Delsarte–Yudin bounds for 49 particles on the sphere S² with the soft-core repulsion 1/(1 + r⁶)

N = 49 classical particles lie on the unit sphere in ℝ³, and r is the chord between two. The energy E sums 1/(1 + r⁶) over all 1176 pairs, and E₀ is its minimum. Particles may coincide.

Bounds are rounded outwards (lower ones down, upper ones up). Gaps and the slack on the trial come from the printed bounds.

Write 1/(1 + r⁶) as f(t), with t = x·y = 1 − r²/2. The zonal polynomials of S² are P₁ = t, P₂ = (3t² − 1)/2, P₃ = (5t³ − 3t)/2, P₄ = (35t⁴ − 30t² + 3)/8, P₅ = (63t⁵ − 70t³ + 15t)/8, … By the addition theorem, each structure factor S_k = 1 + (2/49) Σ_pairs P_k(t) is a sum of squares. For h = Σ c_k P_k,
E = 1200.5 c₀ − 24.5 h(1) + Σ_pairs (f − h) + 24.5 Σ_(k≥1) c_k S_k,
so E₀ ≥ 1200.5 c₀ − 24.5 h(1) if h ≤ f and c₁, c₂, … ≥ 0. Numerically f = 0.295 + 0.524 P₁ + 0.325 P₂ + 0.0434 P₃ − 0.0980 P₄ − 0.0946 P₅ − 0.0353 P₆ + … The negative P₄ term rules out h = f.

Linear programs find h, and interval arithmetic proves h ≤ f. The dual optimum (uncertified) gives a particle w partners at each contact point t, and its first negative S_k shows the least degree worth trying next.
degree | t (w) with w ≥ 0.01 | f(t) | lower bound | next S_k ≤ −0.002 (k ≤ 30) | seconds
1 | −0.021 (48) | 0.105 | 123 | S₂ = −23 | 0.03
2 | −1 (11.4), 0.251 (34.9), 1 (1.7) | 0.015, 0.229, 1 | 241.6 | S₃ = −20 | 0.04
3 | −0.885 (11), 0.069 (30.4), 1 (6.6) | 0.018, 0.134, 1 | 266.62 | S₆ = −4.4 | 0.04
6 | −1 (4), −0.827 (6.7), 0.057 (30.7), 1 (6.7) | 0.015, 0.02, 0.13, 1 | 266.85 | S₁₁ = −2.7 | 0.05
11 | −0.988 (4.8), −0.816 (5.8), 0.055 (30.7), 1 (6.7) | 0.016, 0.02, 0.129, 1 | 266.86 | – | 0.06

The best of 300 descents puts the particles on 6 sites, to within r = 0.02: 1 site holding 9 and 5 sites holding 8. Pairs of sites lie at t = −1 (×1), −1.000 (×2), −0.014 (×4), 0.0002 (×4), 0.014 (×4). Its S_k start 0.0066, 0.021, 0.056, 29, 0.020, 6.1. Its verified energy gives 266.86 ≤ E₀ ≤ 267.91. Random positions average 346.37, so the correlation energy (the amount that the upper bound saves) is 78.46. Relative to the correlation energy, the gap is 185% at degree 1, 34% at 2, 1.6% at 3, 1.4% at 6 and 1.3% at 11.

A short certificate is exactly
h = 0.24266 + 0.4197 P₁ + 0.2626 P₂ + 0.0726 P₃ + 0.0024 P₆,
with h ≤ f proved on 19 subintervals. It has h(1) = 0.99996 against f(1) = 1, so E₀ ≥ 266.81. Its slack on the trial is 1.10. From unrounded values, the S_k supply 60.7% of that, including S₁ (6.2%), S₂ (12.3%), S₃ (9.1%) and S₆ (33.1%). The table shares out the rest, assigning the trial's pairs to the nearest local minimum of f − h.
t | P₁, P₂, P₃, P₆ | f | h | pairs | share of slack
−1 | −1, 1, −1, 1 | 0.01538 | 0.01536 | 200 | 0.5%
−0.831 | −0.831, 0.536, −0.188, −0.415 | 0.01996 | 0.01995 | 0 | 0%
0.057 | 0.057, −0.495, −0.085, −0.291 | 0.12973 | 0.12969 | 800 | 38.2%
1 | 1, 1, 1, 1 | 1.00000 | 0.99996 | 176 | 0.6%

The same h gives E₀ ≥ 0.12133N² − 0.49998N for every N.
N | lower | trial's sites × occupancy | upper
47 | 244.51 | 5×8 + 1×7 | 245.54
48 | 255.54 | 1×9 + 4×8 + 1×7 | 257.01
49 | 266.81 | 1×9 + 5×8 | 267.91
50 | 278.32 | 2×9 + 4×8 | 279.63
51 | 290.08 | 3×9 + 3×8 | 291.46

Must particles come close? If all pairs have r ≥ r₀, h ≤ f is only needed there, and degree 30 gives E ≥ 266.91 for r₀ = 0.02, E ≥ 267.21 for r₀ = 0.05 and E ≥ 269.44 for r₀ = 0.1. The last exceeds the upper bound, so every ground state has a pair with r < 0.1.